Exactly solvable pieces for the spin-1/2 Heisenberg model on the doubled face-centred cubic lattice, J = (1, −1/3)

Spins 1/2 sit on the infinite doubled face-centred cubic lattice (two copies, or layers, joined site by site). Its 3D cell has two sites (A1, A2), and A1(1,0,0) is A1 shifted by (1,0,0) cells. Each cell's 13 bonds form two symmetry classes:
class 1, J₁ = 1: A1–A1(1,0,0), A1–A1(0,1,0), A1–A1(0,0,1), A1–A1(1,−1,0), A1–A1(1,0,1), A1–A1(0,1,1), A2–A2(1,0,0), A2–A2(0,1,0), A2–A2(0,0,1), A2–A2(1,−1,0), A2–A2(1,0,1), A2–A2(0,1,1) (in a layer, making separate nets)
class 2, J₂ = −1/3: A1–A2 (rungs, making dimers)
H = Σ J Sᵢ·Sⱼ counts each bond once, with ħ = 1. Bound the ground-state energy per site, e.

Decimal bounds are rounded outwards (lower ones down, upper ones up). Gaps and percentages come from the printed numbers.

Let cₖ be the mean of ⟨S·S⟩ over class k. The classes have 6 and 1/2 bonds per site, so e = 6c₁ − (1/6)c₂. An operator inequality on a small piece, averaged over its symmetry copies, constrains c₁ and c₂ in any state. Minimizing e under such constraints gives a lower bound. A piece's sites are numbered as listed, and a sum of spins shares its letter with its quantum number.

Single bonds allow −3/4 ≤ c₁, c₂ ≤ 1/4, so e ≥ −109/24, with the optimum c = (−3/4, 1/4).

Stars.
(a) On the twelve-arm star {A1, A1(1,0,0), A1(−1,0,0), A1(0,1,0), A1(0,−1,0), A1(0,0,1), A1(0,0,−1), A1(1,−1,0), A1(−1,1,0), A1(1,0,1), A1(−1,0,−1), A1(0,1,1), A1(0,−1,−1)}, K = S₂+…+S₁₃ and T = S₁+K give S₁·K = (1/2)T(T+1) − (1/2)K(K+1) − 3/8, with minimum −7/2 at (K, T) = (6, 11/2) (next −3 at (5, 9/2), then −5/2 at (4, 7/2)). Its twelve bonds of class 1 give 12c₁ ≥ −7/2, which the last optimum's −9 violates.
By c₂ ≤ 1/4 and (a), e = (1/6)(−c₂) + (1/2)(12c₁) ≥ −1/24 − 7/4 = −43/24, now at c = (−7/24, 1/4).

Simplices.
(b) On the triangle {A1, A1(1,0,0), A1(0,0,−1)}, T = S₁+S₂+S₃ gives S₁·S₂ + S₁·S₃ + S₂·S₃ = (1/2)T(T+1) − 9/8, with minimum −3/4 at T = 1/2 (next 3/4 at 3/2). Its three bonds of class 1 give 3c₁ ≥ −3/4, which the last optimum's −7/8 violates.
By c₂ ≤ 1/4 and (b), e = (1/6)(−c₂) + 2(3c₁) ≥ −1/24 − 3/2 = −37/24, now at c = (−1/4, 1/4).

Complete multipartite pieces.
(c) On the square pyramid {A1(1,0,0), A1, A1(1,1,1), A1(0,1,0), A1(1,0,1)}, K = S₂+S₃, L = S₄+S₅ and T = S₁+K+L give S₁·K + S₁·L + K·L = (1/2)T(T+1) − (1/2)L(L+1) − (1/2)K(K+1) − 3/8, with minimum −2 at (K, L, T) = (1, 1, 1/2) (next −1 at (0, 1, 1/2)), up to swapping like groups of sites. Its eight bonds of class 1 give 8c₁ ≥ −2, which the last optimum's −2 just meets.
They gain nothing, as c = (−1/4, 1/4) still satisfies both inequalities kept for these pieces. The other is 2c₁ + 2c₂ ≥ −2, from equal weights on the square {A1, A2(1,0,0), A2, A1(1,0,0)} (opposite corners first).

Pieces with weighted inner bonds.
(d) On the 6-site piece {A1, A1(1,0,0), A1(0,1,0), A1(0,0,−1), A1(1,−1,0), A1(1,0,1)}, K = S₁+S₂, L = S₃+S₄+S₅+S₆ and T = K+L give K·L + 3S₁·S₂ = (1/2)T(T+1) − (1/2)L(L+1) + K(K+1) − 9/4, with minimum −9/4 at (K, L, T) = (0, 0, 0), (0, 1, 1), (0, 2, 2) and (1, 2, 1) (next −5/4 at (1, 1, 0)). Its nine bonds of class 1, counted with their weights, give 11c₁ ≥ −9/4, which the last optimum's −11/4 violates.
By c₂ ≤ 1/4 and (d), e = (1/6)(−c₂) + (6/11)(11c₁) ≥ −1/24 − 27/22 = −335/264, now at c = (−9/44, 1/4).

Trial states give upper bounds.
Put the whole cell up, reversing with each step along the second or third axis. Then 8 of 12 and 0 of 1 bonds are antiparallel, so c = (−1/12, 1/4) and e ≤ −13/24 < −0.5416.
On each antiparallel bond, with i up and j down, now apply exp(−2iθ SˣᵢSʸⱼ), and write s = sin θ, u = cos θ. These gates commute, and a partner of spin S shortens a site's mean spin by u^(2S). Summing 2S over a site's partners gives m = 8. With g = uᵐ⁻¹, a gated bond's ⟨S·S⟩ is multiplied by gᵢgⱼ + s(gᵢ + gⱼ), and any other's by u^(2S) for each partner that its ends don't share:
  c₁ = (1/12)u⁸ − (1/6)u¹⁴ − (1/3)su⁷
  c₂ = (1/4)u¹⁶
At s = 0.17, c ≈ (−0.11277, 0.19772) and e ≤ −0.7095.

Each row keeps the pieces above it, except in the last column. Gaps run from the exact fractions above to the −0.7095 of the gated state, relative to its magnitude.
pieces added | inequalities kept for these pieces (the strongest for each left side) | e ≥ | gap | e ≥ from these and single bonds
single bonds | 4 | −4.5417 | 540% | −4.5417
stars | 4 | −1.7917 | 153% | −1.7917
simplices | 1 | −1.5417 | 117% | −1.5417
complete multipartite pieces | 2 | −1.5417 | 117% | −1.5417
pieces with weighted inner bonds | 4 | −1.2690 | 79% | −1.2690
The last column also rests on:
  for complete multipartite pieces, e = (1/6)(−c₂) + (3/4)(8c₁) ≥ −1/24 − 3/2 = −37/24
Of the inequalities kept in all rows together, six aren't printed above, as no bound in the table needs them.

So −1.2690 ≤ e ≤ −0.7095. The gated state leaves slack 0.0523 in c₂ ≤ 1/4 and 1.0095 in (d). Multiplied by 1/6 and 6/11, that is 2% and 98% of the gap of 0.5595. With e ≤ −0.7095, single bonds and the lettered inequalities force −0.205 ≤ c₁ ≤ −0.111.